A particle in a convex triangle

The vertices are A(0, 0), B(7, 3) and C(1, 3). Bound the lowest eigenvalue λ of the continuum −∇² with hard walls.

Bounds are rounded outwards (lower ones down, upper ones up), and mean energies are rounded up. Gaps come from the printed bounds.

Each side has a linear function d that vanishes on it, and a point's distance from it is d/|∇d|.

side | function | length | value at (2, 2) | length/distance
AB | d₁ = 7y − 3x | √58 | 8 | 29/4
BC | d₂ = 3 − y | 6 | 1 | 6
CA | d₃ = 3x − y | √10 | 4 | 5/2

The area is S = 9, the perimeter P = 16.778, and the last column adds up to Q = 15.750. As d₁ + 6d₂ + d₃ = 18, the inradius is R ≤ 18/(√58 + 6 + √10) ≤ 1.073. With j = 2.4048255… the first zero of J₀, the classical inequalities for convex regions give:

name | inequality | bound
Hersch | λ ≥ (π/2R)² | 2.143
Makai | λ ≥ (πP/4S)² | 2.143
Faber–Krahn | λ ≥ πj²/S | 2.018
Pólya–Szegő | λ ≤ j²Q/2S | 5.061
Pólya | λ ≤ (πP/2S)² | 8.576

Next, |∇ψ|² = (1/2)(∂xψ − ∂yψ)² + (1/2)(∂xψ + ∂yψ)². The longest chords in these directions are (9/5)×(1, −1) (between C and (14/5, 6/5)) and 3×(1, 1) (between A and (3, 3)). On a chord t×v, the squared derivative along v costs at least π²/t², so λ ≥ π²(25/162 + 1/18) ≥ 2.071.

Barta's bound is the infimum of −∇²φ/φ for a positive φ. With φ = d₁ d₂^0.8 d₃^0.7 that ratio is

0.16/d₂² + 2.1/d₃² + 11.2/(d₁d₂) + 22.4/(d₁d₃) − 1.12/(d₂d₃).

Exact Bernstein coefficients on 31 triangles show it to be at least 2.07. At (1.8, 2), where d = (8.6, 1, 3.4), it is 2.081. This bound is below Makai's.

Crouzeix–Raviart elements prove λ₂ ≥ 5.72, so Temple's bound is mean − variance/(5.72 − mean). The trial states are d₁d₂d₃ times a polynomial. The mean energy and variance below belong to the polynomial that is best for Temple, and Rayleigh's upper bound has its own.

degree | terms | mean | variance | Temple | Rayleigh | gap/Rayleigh | time
0 | 1 | 4.494 | 17.9 | no bound | 4.494 | – | 6 ms
1 | 3 | 3.704 | 5.048 | 1.200 | 3.667 | 67% | 7 ms
2 | 6 | 3.6621 | 2.044 | 2.668 | 3.533 | 24% | 9 ms
4 | 15 | 3.441 | 0.277 | 3.319 | 3.400 | 2.4% | 20 ms
6 | 28 | 3.4022 | 0.059 | 3.376 | 3.392 | 0.47% | 30 ms
8 | 45 | 3.4033 | 0.0445 | 3.3840 | 3.3915 | 0.22% | 40 ms

Lehmann–Goerisch with 506 quintic finite-element functions gives 3.391382 ≤ λ ≤ 3.391384. At C, with 108.4°, ψ grows as r^1.66, but these polynomials as r².